Sturmian bounds for H₆⁵⁺ as an uneven chain

Nuclei 1–6, each of charge 1, are fixed on the z axis at 0, 2.25, 4.5, 6, 8.25 and 10.5. An electron in ℝ³, at distances r₁, …, r₆ from them, has H = −½Δ − 1/r₁ − … − 1/r₆ in atomic units. We enclose its ground energy E.

Bounds are rounded outwards (lower ones down, upper ones up), and the ratios Mv/v up for E's lower bound and down for its upper one. Gaps and percentages of −E come from the printed bounds.

The point group D∞h makes the sites within {1,6}, {2,5} and {3,4} equivalent. The table gives the distances Rᵢⱼ, the potential of the other charges Zⱼ, and ⟨H⟩ (rounded up) in each nucleus's own 1s orbital. Distances, overlaps and matrices are shown rounded, but used unrounded.
site | to 1 | to 2 | to 3 | to 4 | to 5 | to 6 | Σ Zⱼ/Rᵢⱼ | 1s energy
1 | 0 | 2.25 | 4.5 | 6 | 8.25 | 10.5 | 1.05 | −1.53
2 | 2.25 | 0 | 2.25 | 3.75 | 6 | 8.25 | 1.44 | −1.91
3 | 4.5 | 2.25 | 0 | 1.5 | 3.75 | 6 | 1.77 | −2.16
Site 3 gives E ≤ −2.16, and merging all 6 units of charge gives E ≥ −18.

In the inner product of −½Δ + k²/2, k/rᵢ = Σₙ Pᵢₙ/n, where Pᵢₙ projects on the n² Sturmians of shell n about site i (hydrogen orbitals, all with exponent k). So H ≥ −k²/2 exactly when K = Σ ZᵢPᵢₙ/n is at most k (Birman–Schwinger). Past shell N, replacing 1/n by 1/(N+1) raises K and gives a lower bound on E, while replacing it by 0 gives an upper bound. As Σₙ Pᵢₙ = 1, either leaves a finite matrix.

For N = 1, K ≤ 3 + ½Σ ZᵢPᵢ₁, and that sum's nonzero eigenvalues are those of Mᵢⱼ = S(Rᵢⱼ)Zⱼ, with the overlap S(R) = (1+kR)e^(−kR). For a positive v, the top one lies between the least and greatest (Mv)ᵢ/vᵢ (Collatz–Wielandt). At k = 3.6, S(1.5) = 0.029, S(2.25) = 0.0028 and the rest are under 0.0005. Here are M, with its columns summed over equivalent sites, and a v:
M | 1,6 | 2,5 | 3,4 | v | Mv/v
1 | 1.000 | 0.003 | <0.001 | 1 | 1.003
2 | 0.003 | 1.000 | 0.003 | 1 | 1.006
3 | <0.001 | 0.003 | 1.029 | 1 | 1.032
So K ≤ 3 + 1.032/2 ≤ 3.6, and E ≥ −6.48.
For the upper bound, K ≥ Σ ZᵢPᵢ₁. At k = 1.45, S(1.5) = 0.361, S(2.25) = 0.163, S(3.75) = 0.028, S(4.5) = 0.011, S(6) = 0.0016 and the rest are under 0.0005. Here are M, with its columns summed over equivalent sites, and a v:
M | 1,6 | 2,5 | 3,4 | v | Mv/v
1 | 1.000 | 0.163 | 0.013 | 2 | 1.572
2 | 0.163 | 1.002 | 0.191 | 6 | 1.470
3 | 0.013 | 0.191 | 1.361 | 13 | 1.450
So K reaches 1.450 ≥ 1.45, and E ≤ −1.05125.

More shells, with k tuned, give these bounds in interval arithmetic. Only functions invariant under D∞h are needed, as the ground state is positive.
N | functions | tail 6/(N+1) | lower | upper | gap/(−E) | time
1 | 3 | 3 | −6.19 | −1.05 | 220% | 30 ms
2 | 9 | 2 | −3.77 | −1.36 | 103% | 30 ms
3 | 18 | 3/2 | −2.97 | −1.64 | 57% | 30 ms
4 | 30 | 6/5 | −2.65 | −1.84 | 35% | 30 ms
6 | 63 | 6/7 | −2.42 | −2.10 | 14% | 40 ms
8 | 108 | 2/3 | −2.37 | −2.26 | 4.7% | 60 ms
12 | 234 | 6/13 | −2.345 | −2.322 | 0.99% | 0.1 s
16 | 408 | 6/17 | −2.3402 | −2.3315 | 0.37% | 0.3 s
20 | 630 | 2/7 | −2.3388 | −2.3341 | 0.20% | 0.7 s
From N = 12 to 20 the gap falls like N^−3.1. The upper bound passes site 3's −2.16 by N = 8. An uncertified Ritz calculation in 294 Gaussians gives −2.3370.

A cut only misprices the weight beyond it. Here, uncertified, are the N = 20 trial state's weights ⟨Pᵢₙ⟩ in percent, the Gaussians' ⟨1/rᵢ⟩ = −∂E/∂Zᵢ, and the same derivative of the N = 2 lower bound.
site | n=1 | 2 | 3 | 4 | 5 | 6 | 7 | 8 | 9 | n>9 | ⟨1/rᵢ⟩ | at N=2
1 | <0.1 | 0.2 | 1.1 | 3.6 | 8.7 | 16.4 | 21.9 | 18.5 | 10.7 | 18.9 | 0.197 | 0.829
2 | 2.8 | 6.4 | 16.7 | 26.8 | 22.9 | 11.7 | 5.2 | 2.4 | 1.3 | 3.8 | 0.370 | 0.846
3 | 45.4 | 31.1 | 16.2 | 4.0 | 1.7 | 0.3 | 0.4 | 0.2 | 0.2 | 0.5 | 0.960 | 1.74
So ⟨−½Δ⟩ ≈ −2.337 + 2×0.197 + 2×0.370 + 2×0.960 ≈ 0.72. Cutting only some sites from 20 shells to 2 drops the lower bound from −2.339 to −3.007 for {1,6} (29% of −E), −2.697 for {2,5} (15%) and −2.387 for {3,4} (2.1%).

Changing the charge of {3,4}, at N = 20:
charge | E
0.25 | [−1.4516, −1.4444]
0.5 | [−1.6315, −1.6258]
0.75 | [−1.9104, −1.9071]
1 | [−2.3388, −2.3341]
1.25 | [−2.8559, −2.8474]
1.5 | [−3.433, −3.418]
E is concave in it, with slope −2⟨1/r₃⟩. So the chords from 1 to 0.75 and 1.25 prove 0.84 ≤ ⟨1/r₃⟩ ≤ 1.05.